One electron on the bare nuclei of C₆H₈ (SMILES C#CC1CCC1)

The 14 nuclei of C₆H₈ are fixed by this idealized Z-matrix, in bohr and degrees:
C1
C2 C1 2.27
C3 C2 2.73 C1 180
C4 C3 2.93 C2 115.9
C5 C4 2.92 C3 87.3 C2 −142
C6 C5 2.92 C4 87.2 C3 25
H7 C1 2.01 C2 180
H8 C3 2.08 C2 112.3 C4 130
H9 C4 2.07 C3 115.7 C2 101
H10 C4 2.07 C3 115.1 C2 −28
H11 C5 2.06 C4 115.9 C3 143
H12 C5 2.07 C4 113.8 C3 −89
H13 C6 2.07 C3 115.1 C2 28
H14 C6 2.07 C3 115.7 C2 −101
One nonrelativistic electron in ℝ³ has H = −½Δ − Σ Zᵢ/rᵢ in atomic units. We enclose the deepest levels of this ion, C₆H₈⁴³⁺.

Bounds are rounded outwards (lower ones down, upper ones up). Percentages come from the printed numbers.

Near a nucleus Z, the other 13 attract by Φ + U₁ + U₂ + …, where the multipole Uₗ has the angular mean square (Mₗrˡ)²/(2l+1), so M₁ is the field. Its 1s level should be near e = −Z²/2 − Φ. Distances are shown rounded, but all sums use them unrounded.
C1: Φ = 6/2.27 + 6/5 + 6/6.81 + 6/8.61 + 6/6.80 + 1/2.01 + 1/6.10 + 1/7.94 + 1/6.69 + 2×1/9.95 + 1/6.67 + 1/7.93 ≈ 7.717, so e ≈ −25.717. The fields, 1.2 from C2, 0.25 from H7, 0.24 from C3, 0.13 from C6 and 9 more, combine to M₁ = 1.58; M₂ = 0.733 and M₃ = 0.179.
C2: Φ = 6/2.27 + 6/2.73 + 6/4.80 + 6/6.46 + 6/4.79 + 1/4.28 + 1/4.01 + 1/6.04 + 1/5.14 + 1/7.96 + 1/7.70 + 1/5.13 + 1/6.03 ≈ 9.733, so e ≈ −27.733. The fields, 1.2 from C1, 0.81 from C3, 0.26 from C6, 0.26 from C4 and 9 more, combine to M₁ = 0.427; M₂ = 0.918 and M₃ = 0.114.
C3: Φ = 6/5 + 6/2.73 + 2×6/2.93 + 6/4.04 + 1/7.01 + 1/2.08 + 2×1/4.26 + 2×1/4.24 + 1/5.85 + 1/5.004 ≈ 10.917, so e ≈ −28.917. The fields, 0.81 from C2, 0.70 from C6, 0.70 from C4, 0.37 from C5 and 9 more, combine to M₁ = 0.951; M₂ = 0.339 and M₃ = 0.244.
C4: Φ = 6/6.81 + 6/4.80 + 6/2.93 + 6/2.92 + 6/4.03 + 1/8.70 + 1/4.17 + 2×1/2.07 + 1/4.25 + 1/4.21 + 1/5.02 + 1/5.83 ≈ 9.888, so e ≈ −27.888. The fields, 0.70 from C5, 0.70 from C3, 0.37 from C6, 0.26 from C2 and 9 more, combine to M₁ = 1.42; M₂ = 0.238 and M₃ = 0.197.
C5: Φ = 6/8.61 + 6/6.46 + 6/4.04 + 2×6/2.92 + 1/10.6 + 1/4.95 + 2×1/4.24 + 1/4.18 + 1/2.06 + 1/2.07 + 1/4.19 ≈ 9.436, so e ≈ −27.436. The fields, 0.70 from C4, 0.70 from C6, 0.37 from C3, 0.24 from H11 and 9 more, combine to M₁ = 1.49; M₂ = 0.266 and M₃ = 0.195.
C6: Φ = 6/6.80 + 6/4.79 + 6/2.93 + 6/4.03 + 6/2.92 + 1/8.69 + 1/4.18 + 1/5.84 + 1/5.02 + 1/4.25 + 1/4.19 + 2×1/2.07 ≈ 9.895, so e ≈ −27.895. The fields, 0.70 from C5, 0.70 from C3, 0.37 from C4, 0.26 from C2 and 9 more, combine to M₁ = 1.42; M₂ = 0.238 and M₃ = 0.197.

Cutting space into disjoint balls and their exterior, with Neumann conditions, lowers every level. For a nucleus alone in a ball of radius d, the slopes of hydrogen's regular s and p solutions at Zd give floors, in units of Z²: C (d = 0.9) has its first two levels above −0.504×36 and −0.183×36; H (d = 0.6) has no level under −2.557. In C3's ball the others attract by at most Σ Z/(distance − 0.9) ≈ 6/4.1 + 6/1.83 + 2×6/2.03 + 6/3.14 + 1/6.11 + 1/1.18 + 2×1/3.36 + 2×1/3.34 + 1/4.95 + 1/4.10, which rounds up to 15.3. The exterior's potential is harmonic, so it is lowest on some ball's surface. For each ball, here are that attraction, the floors under its first two levels, and the floor under the potential on its surface.
ball | others | first | second | surface
C1 | 10.6 | −28.8 | −17.2 | −17.3
C2, C4, C6 | 13.6 | −31.8 | −20.2 | −20.3
C3 | 15.3 | −33.5 | −21.9 | −22.0
C5 | 13.0 | −31.2 | −19.6 | −19.7
H8 (the worst H) | 13.1 | −15.7 | – | −14.8
So at most 6 levels lie under ρ = −22, set by C3's surface, and the ground energy is at least −33.5, against −968 for the united atom.

With that count, Temple's lower bound lies about σ²/(−22 − e) under the energy of a trial function with variance σ². A plain 1s has σ² ≈ M₁²/Z² + 9M₂²/2Z⁴ + 45M₃²/Z⁶. The factor 1 + Σ Uₗ(1/(lZ²) + r/((l+1)Z)), over l ≤ L, cancels those multipoles and gains about 9M₁²/4Z⁴ + 15M₂²/2Z⁶ + 525M₃²/8Z⁸.
C1: σ² ≈ 1.58²/36 + 0.733²/288 + 0.179²/1037 ≈ 0.071, and with every remainder bounded it is at most 0.073, costing 0.073/3.72 = 0.020. Polarizing gains 0.0043 + 8.6×10⁻⁵ + 1.3×10⁻⁶, and leaves σ² ≤ 0.0029, 0.00032, 0.00025 for L = 1, 2, 3.
C2: σ² ≈ 0.427²/36 + 0.918²/288 + 0.114²/1037 ≈ 0.0080, and with every remainder bounded it is at most 0.0082, costing 0.0082/5.73 = 0.0014. Polarizing gains 0.00032 + 0.00014 + 5.1×10⁻⁷, and leaves σ² ≤ 0.0031, 3.8×10⁻⁵, 2.9×10⁻⁵ for L = 1, 2, 3.
C3: σ² ≈ 0.951²/36 + 0.339²/288 + 0.244²/1037 ≈ 0.026, and with every remainder bounded it is at most 0.026, costing 0.026/6.92 = 0.0038. Polarizing gains 0.0016 + 1.8×10⁻⁵ + 2.3×10⁻⁶, and leaves σ² ≤ 0.00050, 9.7×10⁻⁵, 2.8×10⁻⁵ for L = 1, 2, 3.
C4: σ² ≈ 1.42²/36 + 0.238²/288 + 0.197²/1037 ≈ 0.056, and with every remainder bounded it is at most 0.057, costing 0.057/5.89 = 0.0097. Polarizing gains 0.0035 + 9.1×10⁻⁶ + 1.5×10⁻⁶, and leaves σ² ≤ 0.00052, 0.00016, 0.00012 for L = 1, 2, 3.
C5: σ² ≈ 1.49²/36 + 0.266²/288 + 0.195²/1037 ≈ 0.062, and with every remainder bounded it is at most 0.062, costing 0.062/5.44 = 0.011. Polarizing gains 0.0039 + 1.1×10⁻⁵ + 1.5×10⁻⁶, and leaves σ² ≤ 0.00064, 0.00018, 0.00014 for L = 1, 2, 3.
C6: σ² ≈ 1.42²/36 + 0.238²/288 + 0.197²/1037 ≈ 0.056, and with every remainder bounded it is at most 0.057, costing 0.057/5.90 = 0.0097. Polarizing gains 0.0035 + 9.1×10⁻⁶ + 1.5×10⁻⁶, and leaves σ² ≤ 0.00052, 0.00016, 0.00012 for L = 1, 2, 3.

Lehmann's method treats the 6 functions together: if (H−λ)(H−ρ) is negative on the span of m of them, m levels lie between λ and ρ. Terms between sites are bounded by Cauchy–Schwarz. This and Ritz's upper bounds take 0.9 s of interval arithmetic. The table has each level's enclosure without polarization, its widths before rounding as L grows, and the best enclosure.
level | near | L=0 | widths at L=1, 2, 3 | best | width/Φ
1 | C3 | [−28.9208, −28.9169] | 7×10⁻⁵, 1×10⁻⁵, 4×10⁻⁶ | [−28.918580, −28.918575] | 5×10⁻⁵%
2 | C6 | [−27.9049, −27.8951] | 9×10⁻⁵, 3×10⁻⁵, 2×10⁻⁵ | [−27.89875, −27.89872] | 0.0003%
3 | C4 | [−27.8980, −27.8883] | 9×10⁻⁵, 3×10⁻⁵, 2×10⁻⁵ | [−27.89188, −27.89185] | 0.0003%
4 | C2 | [−27.7346, −27.7331] | 0.0005, 8×10⁻⁶, 7×10⁻⁶ | [−27.733611, −27.733603] | 8×10⁻⁵%
5 | C5 | [−27.448, −27.436] | 0.0001, 3×10⁻⁵, 2×10⁻⁵ | [−27.44003, −27.44000] | 0.0003%
6 | C1 | [−25.737, −25.717] | 0.0008, 9×10⁻⁵, 7×10⁻⁵ | [−25.72181, −25.72173] | 0.001%

Only the rounding of the Z-matrix makes Φ differ within {C4, C6}, which symmetry would make equivalent. The C levels spread over at least 3.19, from C3 up to C1. To more digits C1's e is in [−25.7172338, −25.7172337], so level 6 lies between 0.00449 and 0.00458 below it. The balls' −33.5 was 16% too low.